Four strictly correlated electrons in a row of three model atoms

On a continuous line, the density ρ is a sum of normalized peaks, with weights 1.5 for exp(−|x|), 2 for exp(−2|x − 3|) and 0.5 for exp(−1.5|x − 9|). Pairs at distance d repel with w = 1/d. V is the least mean repulsion of any plan, a joint distribution of the four positions with density ρ.

Bounds on the repulsion are rounded outwards (lower ones down, upper ones up), but the terms of a sum to the nearest. Gaps come from the printed numbers.

Let N(x) be the mean number to the left of x. For falling, convex w, Seidl's plan is optimal (Colombo, De Pascale and Di Marino): draw t uniformly from (0, 1), and put the electrons where N(x) = t, t + 1, t + 2 and t + 3. It keeps the count in every interval as steady as whole numbers allow. Here the electrons' territories meet at x = 0.39, 2.70 and 3.37.

To bound its energy, cut t into K equal slices. Since w is convex, a pair's mean repulsion in a slice is at least w at its mean distance (Jensen), and at most the chord of w there, drawn across all distances that the positions' ranges allow (w at the least, if they are unbounded). For K = 5, with the chords from unrounded positions:
t | ranges of the positions | mean positions | repulsion ≥ | ≤
0 to 0.2 | −∞ to −1.32, 0.39 to 0.87, 2.70 to 2.85, 3.37 to 3.64 | −2.32, 0.62, 2.78, 3.49 | 0.340 + 0.196 + 0.172 + 0.463 + 0.348 + 1.408 ≥ 2.92 | 3.40
0.2 to 0.4 | −1.32 to −0.63, 0.87 to 1.57, 2.85 to 2.97, 3.64 to 4.21 | −0.94, 1.20, 2.91, 3.87 | 0.467 + 0.260 + 0.208 + 0.585 + 0.375 + 1.042 ≥ 2.93 | 3.19
0.4 to 0.6 | −0.63 to −0.23, 1.57 to 2.16, 2.97 to 3.07, 4.21 to 8.39 | −0.41, 1.89, 3.02, 6.24 | 0.435 + 0.292 + 0.150 + 0.885 + 0.230 + 0.311 ≥ 2.30 | 2.76
0.6 to 0.8 | −0.23 to 0.06, 2.16 to 2.49, 3.07 to 3.20, 8.39 to 9.15 | −0.075, 2.341, 3.134, 8.824 | 0.414 + 0.312 + 0.112 + 1.261 + 0.154 + 0.176 ≥ 2.42 | 2.56
0.8 to 1 | 0.06 to 0.39, 2.49 to 2.70, 3.20 to 3.37, 9.15 to ∞ | 0.22, 2.60, 3.28, 9.82 | 0.420 + 0.327 + 0.104 + 1.471 + 0.139 + 0.153 ≥ 2.61 | 2.80

Averaging over the slices, with the last upper bound standing for V in gap/V:
K | V ≥ | V ≤ | gap/V | time
1 | 2.09 | no bound | – | 0.01 s
2 | 2.57 | 4.59 | 75% | 0.02 s
5 | 2.636 | 2.942 | 11% | 0.03 s
20 | 2.6826 | 2.7068 | 0.90% | 0.1 s
100 | 2.68560 | 2.68731 | 0.064% | 0.5 s
500 | 2.685808 | 2.685971 | 0.0061% | 2 s

The dual certificate is the Kantorovich potential u, whose slope at x is the leftward force from the other electrons when one is at x. With u(−∞) = 0, uncertified and from unrounded positions:
x | ρ | N(x) | the others | u′ | u
−4 | 0.014 | 0.014 | 0.4, 2.7, 3.4 | 0.09 | 0.51
−3 | 0.037 | 0.037 | 0.5, 2.7, 3.4 | 0.14 | 0.62
−2 | 0.10 | 0.102 | 0.6, 2.8, 3.5 | 0.22 | 0.80
−1 | 0.28 | 0.276 | 1.1, 2.9, 3.8 | 0.33 | 1.08
0 | 0.75 | 0.752 | 2.4, 3.2, 9.0 | 0.28 | 1.39
1 | 0.31 | 1.242 | −1.1, 2.9, 3.7 | 0.20 | 1.63
2 | 0.37 | 1.534 | −0.3, 3.0, 7.7 | 0.78 | 2.06
3 | 2.0 | 2.463 | −0.5, 1.8, 4.7 | −0.43 | 3.44
4 | 0.28 | 3.351 | −0.8, 1.4, 2.9 | −1.08 | 1.70
5 | 0.043 | 3.477 | −0.5, 1.8, 3.0 | −0.39 | 1.05
6 | 0.011 | 3.498 | −0.4, 1.9, 3.0 | −0.20 | 0.78
7 | 0.020 | 3.511 | −0.4, 1.9, 3.0 | −0.12 | 0.62
8 | 0.084 | 3.555 | −0.3, 2.1, 3.0 | −0.08 | 0.52
9 | 0.38 | 3.750 | 0.0, 2.4, 3.2 | −0.06 | 0.45
10 | 0.084 | 3.944 | 0.3, 2.7, 3.3 | −0.05 | 0.39
11 | 0.019 | 3.988 | 0.4, 2.7, 3.4 | −0.04 | 0.35

Moving the peaks, with their shapes fixed (K = 200):
centres | V ≥ | V ≤
0, 1.5, 4.5 | 3.94872 | 3.94953
0, 2.25, 6.75 | 3.16361 | 3.16426
0, 4.5, 13.5 | 2.17927 | 2.17990
0, 6, 18 | 1.93713 | 1.93779